The mixture A₅B₂C₂ in a three-dimensional trap, with Gaussian forces

Five bosons A of mass 3, two bosons B of mass 1 and two bosons C of mass 6 move in ℝ³, each with p²/2m + ½mx² (ħ = ω = 1). A pair at distance r has V = −0.2 exp(−r²/2.25) for AA, V = −0.4 exp(−r²/2.25) for AB, V = −0.2 exp(−r²/2.25) for AC, V = −0.4 exp(−r²/2.25) for BB, V = 0.2 exp(−r²/2.25) for BC and V = 0.2 exp(−r²/2.25) for CC. E is the ground-state energy.

Bounds, including those on the pairs' levels, are rounded outwards (lower ones down, upper ones up). The gap and percentages come from the printed numbers.

The total mass is 15 + 2 + 12 = 29. Post's identity makes H − 3/2 a sum of pair terms ½wp² + ½kr² + V, with k = mm′/29 and w = (m + m′)²/(29mm′). Bazley's projection certifies their levels.
pair | number | k | w | √(wk) | first order | level ≥
AA | 10 | 9/29 | 4/29 | 0.206897 | 0.3103 − 0.1355 | 0.1715
AB | 10 | 3/29 | 16/87 | 0.1379 | 0.2069 − 0.1990 | −0.0201
AC | 10 | 18/29 | 9/58 | 0.3103 | 0.4655 − 0.1480 | 0.3158
BB | 1 | 1/29 | 4/29 | 0.068966 | 0.1034 − 0.1541 | −0.1050
BC | 4 | 6/29 | 49/174 | 0.2414 | 0.3621 + 0.1069 | 0.4642
CC | 1 | 36/29 | 4/29 | 0.4138 | 0.6207 + 0.1626 | 0.7824
So E ≥ 1.5 + 10 × 0.1715 − 10 × 0.0201 + 10 × 0.3158 − 0.1050 + 4 × 0.4642 + 0.7824 = 8.7062.

The internal kinetic energy of A₅, B₂ and C₂ can be reshared, since any normalized mix of pᵢ − P/N, pⱼ − P′/N′ and two species' relative momentum is conjugate to r, with P and P′ their total momenta. A share s from N bosons of total mass M gives like pairs w = 4s/M, and n unlike pairs √w = Σ√(s(N − 1)²/Mn) + √((M + M′)²/29MM′n). A gives 0.511 (was 15/29) to AA, 0.123 (was 2/29) to AB and 0.366 (was 12/29) to AC; B gives 0.692 (was 15/29) to AB, 0.147 (was 2/29) to BB and 0.161 (was 12/29) to BC; C gives 0.593 (was 15/29) to AC, 0.046 (was 2/29) to BC and 0.361 (was 12/29) to CC (1.1 s to optimize).
pair | w, rounded down | √(wk) | first order | level ≥
AA | 0.511 × 4/15 ≥ 0.13626 | 0.20564 | 0.3085 − 0.1358 | 0.1693
AB | [√(0.123 × 8/75) + √(0.692 × 1/20) + √(289/8700)]² ≥ 0.23310 | 0.15529 | 0.2329 − 0.1858 | 0.0207
AC | [√(0.366 × 8/75) + √(0.593 × 1/120) + √(81/5800)]² ≥ 0.14904 | 0.30415 | 0.4562 − 0.1488 | 0.3057
BB | 0.147 × 2 ≥ 0.29400 | 0.10069 | 0.1510 − 0.1148 | −0.0031
BC | [√(0.161 × 1/8) + √(0.046 × 1/48) + √(49/696)]² ≥ 0.19197 | 0.19929 | 0.2989 + 0.1172 | 0.4108
CC | 0.361 × 1/3 ≥ 0.12033 | 0.38649 | 0.5797 + 0.1647 | 0.7435
Now E ≥ 1.5 + 10 × 0.1693 + 10 × 0.0207 + 10 × 0.3057 − 0.0031 + 4 × 0.4108 + 0.7435 = 8.8406.

From above take exp(−½Σar²), with a = 0.36 for AA, 0.16 for AB, 0.67 for AC, 0.075 for BB, 0.18 for BC and 1.2 for CC. A pair has ⟨r²⟩ = (3/2)R and ⟨exp(−r²/2.25)⟩ = (1 + R/2.25)^(−3/2), where R is its resistance in a network of conductances a. Modes within A have stiffness 5 × 0.36 + 2 × 0.16 + 2 × 0.67 = 3.46, within B have stiffness 5 × 0.16 + 2 × 0.075 + 2 × 0.18 = 1.31 and within C have stiffness 5 × 0.67 + 2 × 0.18 + 2 × 1.2 = 6.11. Energies are rounded up.
pair | R | (3/4)a(1/m + 1/m′) | (3/4)kR | ⟨V⟩ | all such pairs
AA | 2/3.46 ≈ 0.57803 | 0.18000 | 0.13455 | −0.14193 | 1.72620
AB | (4/5)/3.46 + (1/2)/1.31 + 1/2.250 ≈ 1.0573 | 0.16000 | 0.08204 | −0.22445 | 0.17590
AC | (4/5)/3.46 + (1/2)/6.11 + 1/7.197 ≈ 0.4520 | 0.25125 | 0.21042 | −0.15197 | 3.09700
BB | 2/1.31 ≈ 1.5267 | 0.11250 | 0.03949 | −0.18393 | −0.03194
BC | (1/2)/1.31 + (1/2)/6.11 + 1/2.01157 ≈ 0.96064 | 0.15750 | 0.14907 | 0.11734 | 1.69564
CC | 2/6.11 ≈ 0.32733 | 0.30000 | 0.30476 | 0.16314 | 0.76790
With the centre of mass, E ≤ 8.9307.

So 8.8406 ≤ E ≤ 8.9307. The gap 0.0901 is 1.5% of the trial state's Σ|⟨V⟩| = 6.00, and resharing closed 60% of Post's. Gaussians of the unrounded widths overshoot the reshared levels by totals of 0.0012 for AA, 0.0224 for AB, 0.0005 for AC, 0.0031 for BB, 0.0219 for BC and 0.0001 for CC, leaving 0.0409 for the trial state's extra kinetic energy and rounding. Attraction wins, as E is below the free 13.5.

Changing only AB gives:
V for AB | A's share to AB | Post | reshared | upper
0.4 exp(−r²/2.25) | 0.02 | 12.610 | 12.757 | 12.896
−0.2 exp(−r²/2.25) | 0.087 | 9.905 | 9.981 | 10.026
−0.8 exp(−r²/2.25) | 0.196 | 6.046 | 6.385 | 6.582